Local-energy lower bounds in the S sector of charges −2, −1, +3 with masses 1, 4, 12

Particles 1, 2 and 3 have charges −2, −1, +3 and masses 1, 4, 12, and move in continuous space. With ħ = 1,
H = p₁²/2 + p₂²/8 + p₃²/24 − 6/r₁ − 3/r₂ + 2/r₁₂,
where r₁ and r₂ are measured from particle 3 and p₃ = −p₁ − p₂.
The S sector has L = 0 and even parity. Its continuum starts at E∞ = −16.61538461…, the 1s energy of the pair (1, 3), whose reduced mass is about 0.9231. Bound the bottom E₁ of its spectrum from below without knowing any higher level, with gaps relative to the binding energy B = E∞ − E₁.

Bounds and the final range are rounded outwards (lower ends down, upper ends up). Gaps come from the printed numbers.

Barta's inequality. Take φ = exp(−S), which needn't be normalizable. Writing ψ = φf gives ⟨H⟩ = ∫ |φ|² Σᵢ|∇ᵢf|²/(2mᵢ) + ⟨Hφ/φ⟩, so E₁ is at least the infimum of the local energy Hφ/φ = V + Σᵢ(ΔᵢS − |∇ᵢS|²)/(2mᵢ). The poles of the potential V cancel if S's slope in each distance is exactly that pair's reduced mass times its attraction, here (12/13) × 6, 3 × 3 and −0.8 × 2. That gives S₀ = (72/13)r₁ + 9r₂ − 1.6r₁₂ and, with θᵢ the angle at particle i,
Hφ/φ = −4123/130 + (576/65) cos θ₁ + 3.6 cos θ₂ − (54/13) cos θ₃.
This is least on a straight line, since a stationary triangle would need all three cosines' coefficients to share a strict sign. With particle 1, 2 or 3 in the middle it is −5347/130, −3979/130 or −15.1, so E₁ ≥ −5347/130. Dropping the repulsion and p₃² gives −36, which is better. From above, 126 Hylleraas terms give E₁ ≤ −22.489, which sets the scale B ≈ 5.874.

Cubic corrections. Take S = S₀ + P/(ℓ² + r₁² + r₂²) with ℓ = 0.5, where the cubic P leaves those slopes unchanged wherever two particles meet. Hφ/φ is concave in P, so the best P solves a convex problem. Its terms were dropped one at a time, always the one least missed on a sample of triangles. The table admits them in the reverse order, and gives the best bound so far:
term added | E₁ ≥ | gap/B
r₂(r₁² − r₁₂²) | −5347/130 | 3.2
r₁₂² | −35.8 | 2.3
r₁³ | −32.12 | 1.6
r₂³ | −31.43 | 1.5
r₁₂³ | −29.91 | 1.3
r₁(r₂² − r₁₂²) | −29.31 | 1.2
[r₁r₂(r₁ + r₂ − r₁₂) + r₁₂(r₁² + r₂²)/2] | −28.03 | 0.94
r₂² | −27.95 | 0.93
r₁² | −27.6 | 0.87
r₁₂(r₁² − r₂²) | −27.48 | 0.85
With all the terms, ℓ = 0.06 gives −29.36, ℓ = 0.2 gives −28.22 and ℓ = 1 gives −27.83.

Certificates. Clearing denominators turns Hφ/φ − E into a polynomial of degree 11, and its Bernstein coefficients are checked to be nonnegative on boxes of size and shape that cover all triangles, however large. With P's coefficients rounded, which can cost a little,
P = 0.36r₁₂² − 1.4r₂(r₁² − r₁₂²) proves E₁ ≥ −36.5;
P = 0.935r₁₂² − 1.41r₁³ − 2.55r₂³ − 0.615r₁₂³ − 1.32r₂(r₁² − r₁₂²) proves E₁ ≥ −29.92;
P = 0.366r₁² + 0.706r₂² + 0.753r₁₂² − 2.82r₁³ − 4.7r₂³ − 1.68r₁₂³ − 2.13r₁(r₂² − r₁₂²) − 2.41r₂(r₁² − r₁₂²) + 2[r₁r₂(r₁ + r₂ − r₁₂) + r₁₂(r₁² + r₂²)/2] proves E₁ ≥ −27.61. On a few triangles, the local energy of S₀ compares as follows with that for the last P, whose three parts use the unrounded slopes:
r₁, r₂, r₁₂ | Hφ/φ for S₀ | S's three slopes | V | terms linear in S | quadratic term | Hφ/φ
0.2, 0.4, 0.2 | −41.1 | 5.18, 6.05, −0.0542 | −27.50 | 32.85 | −23.45 | −18.10
0.2, 1, 0.8 | −41.1 | 5.73, 3.82, 0.847 | −30.5 | 33.0 | −18.4 | −15.9
0.4, 0.2, 0.2 | −30.6 | 3.66, 8.35, −0.104 | −20.0 | 22.3 | −21.3 | −19.0
0.4, 0.6, 0.8 | −21.4 | 4.95, 5.39, 0.603 | −17.5 | 12.9 | −20.6 | −25.2
0.4, 2, 2 | −27.7 | 6.25, 4.10, 0.237 | −15.5 | 17.4 | −24.6 | −22.7
0.8, 1, 0.2 | −41.1 | 4.98, 5.14, −0.655 | −0.50 | 5.54 | −22.67 | −17.63
1, 0.4, 0.8 | −27.3 | 2.40, 8.23, 0.733 | −11.00 | 9.31 | −16.96 | −18.65
1.2, 1.6, 2 | −23.5 | 5.07, 4.77, 0.438 | −5.9 | 3.8 | −19.6 | −21.7

What holds the cubic bound down at ℓ = 0.5. The dual optimum (uncertified) is a distribution over the triangles where Hφ/φ is least. Each row merges nearby triangles and shows the heaviest:
weight | r₁, r₂, r₁₂
51% | 0.305, 0.293, 0.509
17% | 0.271, 0.010, 0.261 (flat)
15% | 0.114, 0.114, ≈ 0 (flat)
9% | infinitely large, as 1.00 : 1.00 : ≈ 0 (flat)
5% | infinitely large, as ≈ 0 : 1.00 : 1.00 (flat)
3% | ≈ 0, 0.258, 0.258 (flat)
< 1% | all others

Higher degrees. Take S = S₀ + P/(ℓ² + r₁² + r₂²)ⁿ, with P of degree 2n + 1 and ℓ from a coarse scan:
n | coefficients | ℓ | E₁ ≥ | gap/B | seconds
1 | 10 | 0.5 | −27.48 | 0.85 | 0.7
2 | 40 | 0.3 | −23.277 | 0.13 | 3
3 | 98 | 0.2 | −22.643 | 0.026 | 30
So −22.643 ≤ E₁ ≤ −22.489. The binding energy lies between 5.873 and 6.028.